The three lowest ³Pᵉ levels of C⁴⁺, with all forces screened at κ = 0.2

Two electrons move in continuous space around a fixed nucleus of charge 6. In atomic units,
H = p₁²/2 + p₂²/2 − 6exp(−0.2r₁)/r₁ − 6exp(−0.2r₂)/r₂ + exp(−0.2r₁₂)/r₁₂.
The ³Pᵉ sector has L = 1, even parity and antisymmetry in the positions of 1 and 2. It has no s orbitals, so its continuum starts at E∞, the screened 2p energy of C⁵⁺. Enclose its lowest levels E₁ ≤ E₂ ≤ E₃, relative to the binding energies Bₖ = E∞ − Eₖ, taking the bound on E₄ from a homotopy.

Bounds and the final ranges are rounded outwards (lower ends down, upper ends up), but Ritz values along the path to the nearest. Gaps, shortfalls and margins come from the printed numbers, unless stated otherwise.

The start. Dropping exp(−0.2r₁₂)/r₁₂ leaves H(0), two electrons in −6exp(−0.2r)/r. Counting nodes in interval arithmetic gives −3.394217240 ≤ E∞ ≤ −3.394217239. Every other orbital with l ≥ 1 lies above −1.1, and twice that exceeds E∞, so below E∞ one electron stays in 2p. Screening raises a level by between 0 and 1.2:
orbital | Coulomb | screened ≥ | Coulomb + 1.2
2p | −4.50000 | −3.39422 | −3.30000
3p | −2.00000 | −1.01911 | −0.80000
4p | −1.12500 | −0.29476 | 0.07500
5p | −0.72000 | −0.05328 | 0.48000
There is no 6p level below −0.005.
Adding E∞, the lowest ³Pᵉ levels of H(0) are at least −6.7885 (2p²), −4.4134 (2p3p), −3.6890 (2p4p), −3.4475 (2p5p) and −3.3993 (all the rest).

The homotopy. H(t) = H(0) + t exp(−0.2r₁₂)/r₁₂ increases with t, so a lower bound on a level holds for all later t. Each step picks a t at which level j is still under the known bound ρ on level j + 1, and bounds level j by Temple's inequality, Eⱼ ≥ ⟨H⟩ − σ²/(ρ − ⟨H⟩), for a function of 87 terms with variance σ². It starts from H(0)'s level 5, and rounds each bound down:
t | known | ⟨H(t)⟩ | σ² | new
1 | E₅ ≥ −3.3993 | −3.40762 | 3.97e-6 | E₄ ≥ −3.4081
So the index falls from 5 to 4, and that level's Ritz value at t = 1 is −3.4076.

The lowest Ritz values along the path, in the homotopy's space of 87 terms:
t | E₁ | E₂ | E₃ | E₄
0 | −6.7884 | −4.4133 | −3.6890 | −3.4475
0.25 | −6.5919 | −4.3174 | −3.6508 | −3.4352
0.5 | −6.4002 | −4.2260 | −3.6151 | −3.4244
0.75 | −6.2132 | −4.1391 | −3.5819 | −3.4152
1 | −6.0310 | −4.0569 | −3.5514 | −3.4076

Temple and Lehmann. Take the bound on E₄ as ρ = −3.4081. No level lies between E₃ and ρ, so (H − E₃)(H + 3.4081) ≥ 0. Any ψ with ⟨H⟩ < −3.4081 and variance σ² then gives E₃ ≥ ⟨H⟩ − σ²/(−3.4081 − ⟨H⟩). Temple's bound uses the third Rayleigh–Ritz function, and Lehmann's the function that maximizes the right-hand side, among
ψ = AP(Ω) exp(−3r₁ − 1.2r₂) + AP(Ω − 2) exp(−4.5r₁ − 4.5r₂) − (1 ↔ 2),
where wⱼ = xⱼ + iyⱼ, A = w₁z₂ − z₁w₂, and each P(n) is any polynomial of degree n in r₁, r₂, r₁₂ (absent for n < 0). The table gives the Ritz upper bound, that function's variance, the two lower bounds, and the gap from Lehmann to Ritz.
Ω | terms | Ritz | σ² | Temple | Lehmann | gap/B₃ | seconds
1 | 4 | −1.34 | 5.98 | – | – | – | 0.05
2 | 11 | −3.543 | 0.0139 | −3.65 | −3.627 | 0.53 | 0.1
3 | 23 | −3.548 | 0.0122 | −3.636 | −3.570 | 0.14 | 0.3
4 | 42 | −3.55117 | 0.00115 | −3.5593 | −3.5532 | 0.013 | 0.6
5 | 69 | −3.55134 | 1.62e-4 | −3.5525 | −3.55155 | 0.0013 | 1
6 | 106 | −3.551369 | 2.15e-5 | −3.55152 | −3.551390 | 1.3e-4 | 2
7 | 154 | −3.5513712 | 1.82e-6 | −3.551384 | −3.5513730 | 1.1e-5 | 5
Up to Ω = 1 the Ritz value exceeds −3.4081, so no lower bound is given. At Ω = 3, by the unrounded values, Lehmann gives up about 0.0019 in ⟨H⟩ to cut σ² from 0.0122 to 0.00317. Interval arithmetic certifies −3.5513730 ≤ E₃ ≤ −3.5513712, and the upper bound gives the scale B₃ ≈ 0.1572.

A certificate of 10 terms:
ψ = (1 − 1.47r₂ + 0.597r₂² − 0.00107r₂r₁₂ − 0.108r₂³ − 0.00983r₁²r₁₂ + 0.0119r₂⁴ + 0.00366r₁²r₂²) A exp(−3r₁ − 1.2r₂) + (−0.931r₁r₂ + 1.28r₂r₁₂) A exp(−4.5r₁ − 4.5r₂) − (1 ↔ 2)
has ⟨H⟩ ≈ −3.5489 and σ² ≈ 0.00323. Subtracting 0.00323/0.1408 gives E₃ ≥ −3.572, which is 0.13 B₃ short of the upper bound. Refitting without each term in turn, with unrounded coefficients, multiplies the shortfall by 7.5, 7.1, 5.4, 1.0, 3.2, 1.7, 3.5, 1.8, 1.4, 2.5.

Where the slack in E₃ is. By quadrature, each range of the larger distance holds these shares of the Ritz function's probability and variance:
max(r₁, r₂) | probability at Ω = 6 | σ² at Ω = 3 | σ² at Ω = 6
below 0.3 | < 0.1% | 33.1% | 42.0%
0.3 to 1 | 2.9% | 41.3% | 26.0%
1 to 5 | 36.7% | 20.9% | 21.0%
5 to 10 | 59.2% | 4.4% | 8.7%
above 10 | 1.2% | 0.3% | 2.3%

Level 2. The lower bound on E₃, rounded down, now serves as ρ = −3.552, with
ψ = AP(Ω) exp(−3r₁ − 2.2r₂) + AP(Ω − 2) exp(−4.5r₁ − 4.5r₂) − (1 ↔ 2).
Ω | terms | Ritz | σ² | Temple | Lehmann | gap/B₂ | seconds
1 | 4 | −3.8607 | 0.5365 | −5.6 | −5.5 | 2.5 | 0.06
2 | 11 | −4.0415 | 0.0909 | −4.23 | −4.084 | 0.064 | 0.2
3 | 23 | −4.0555 | 0.0115 | −4.079 | −4.0586 | 0.0047 | 0.3
4 | 42 | −4.05684 | 9.53e-4 | −4.0588 | −4.05706 | 3.3e-4 | 0.8
5 | 69 | −4.056923 | 7.07e-5 | −4.05707 | −4.056941 | 2.7e-5 | 2
6 | 106 | −4.05692744 | 4.44e-6 | −4.0569363 | −4.0569290 | 2.4e-6 | 3
At Ω = 2, by the unrounded values, Lehmann gives up about 0.011 in ⟨H⟩ to cut σ² from 0.0909 to 0.0253. So −4.0569290 ≤ E₂ ≤ −4.05692744, and the upper bound gives the scale B₂ ≈ 0.6627.

A certificate of 9 terms:
ψ = (r₂ − 0.144r₁ + 0.122r₁₂ − 1.04r₂² − 0.11r₂r₁₂ + 0.295r₂³ − 0.0724r₂⁴) A exp(−3r₁ − 2.2r₂) + (0.61 + 1.61r₂) A exp(−4.5r₁ − 4.5r₂) − (1 ↔ 2)
has ⟨H⟩ ≈ −4.05614 and σ² ≈ 0.00420. Subtracting 0.00420/0.50414 gives E₂ ≥ −4.0645, which is 0.011 B₂ short of the upper bound. Refitted without each term in turn, the shortfall grows by factors of 18, 4.8, 7.3, 13, 5.1, 3.5, 3.8, 16, 5.9.

What mattered for E₂. With the space at Ω = 5 restricted in one way at a time, the unrounded bounds lie this far from the unrounded Ritz value at Ω = 6, in units of B₂:
restriction | terms | Ritz above | Lehmann below
full space | 69 | 6.3e-6 | 1.9e-5
without exp(−4.5r₁ − 4.5r₂) | 56 | 2.6e-5 | 1.2e-4
no r₁₂ in P | 27 | 0.0035 | 0.052
even powers of r₁₂ in P | 42 | 2.6e-4 | 0.019
P linear in r₁₂ | 46 | 4.6e-5 | 0.0017
P quadratic in r₁₂ | 58 | 7.3e-6 | 9.2e-5

Level 1. The lower bound on E₂, rounded down, now serves as ρ = −4.06, with
ψ = AP(Ω) exp(−3r₁ − 3r₂) + AP(Ω − 2) exp(−6.6r₁ − 6.6r₂) − (1 ↔ 2).
Ω | terms | Ritz | σ² | Temple | Lehmann | gap/B₁ | seconds
0 | 1 | −5.98 | 0.262 | −6.12 | −6.12 | 0.053 | 0.04
1 | 3 | −6.027 | 0.0402 | −6.048 | −6.038 | 0.0042 | 0.08
2 | 8 | −6.030925 | 0.00181 | −6.03185 | −6.03160 | 2.6e-4 | 0.2
3 | 16 | −6.030981 | 3.22e-4 | −6.03115 | −6.03110 | 4.5e-5 | 0.4
5 | 47 | −6.0309908 | 1.02e-5 | −6.0309960 | −6.0309940 | 1.2e-6 | 1
So −6.0309940 ≤ E₁ ≤ −6.0309908, and the upper bound gives the scale B₁ ≈ 2.637.

A certificate of 8 terms:
ψ = (1 + 0.18r₁₂ + 0.24r₂² − 0.1r₁r₂ + 0.17r₂r₁₂ − 0.086r₁₂² − 0.061r₂²r₁₂ + 0.015r₁₂³) A exp(−3r₁ − 3r₂) − (1 ↔ 2)
has ⟨H⟩ ≈ −6.030348 and σ² ≈ 0.00197. Subtracting 0.00197/1.970348 gives E₁ ≥ −6.03135, which is 1.4e-4 B₁ short of the upper bound. Refitted without each term in turn, the shortfall grows by factors of 760, 16, 20, 6.0, 3.8, 4.9, 2.0, 2.1.

Uncertified moments of three trial functions for E₁, where a cusp is the mean logarithmic slope of ψ/A at contact:
function | Ritz, Ω = 2 | Lehmann, Ω = 2 | Ritz, Ω = 5
⟨r₁⟩ = ⟨r₂⟩ | 0.8999 | 0.8979 | 0.9000
⟨r₁₂⟩ | 1.320 | 1.316 | 1.320
⟨1/r₁₂⟩ | 0.8958 | 0.8977 | 0.8957
cusp in r₁ (Kato's value: −3) | −3.004 | −3.007 | −2.992
cusp in r₁₂ (Kato's value: 0.25) | 0.194 | 0.211 | 0.247

What the starting level buys:
start at t = 0 | steps in t | E₄ ≥ | margin over E₃'s upper bound, in B₃
E₄ ≥ −3.4475 | none | −3.4475 | 0.66
E₅ ≥ −3.3993 | 1 | −3.4081 | 0.91

What follows. One unit of energy is about 27.211 eV, and the approximate values come from the lower ends. The last 2 columns show how far each lower bound falls short of the best upper one, divided by that level's scale.
k | Bₖ | ≈ Bₖ in eV | H(0) | Lehmann
1 | 2.6367735 to 2.6367768 | 71.7 | 0.29 | 1.2e-6
2 | 0.66271020 to 0.66271177 | 18.0 | 0.54 | 2.4e-6
3 | 0.1571539 to 0.1571558 | 4.28 | 0.88 | 1.1e-5
The fourth ³Pᵉ level is bound by at most 0.014.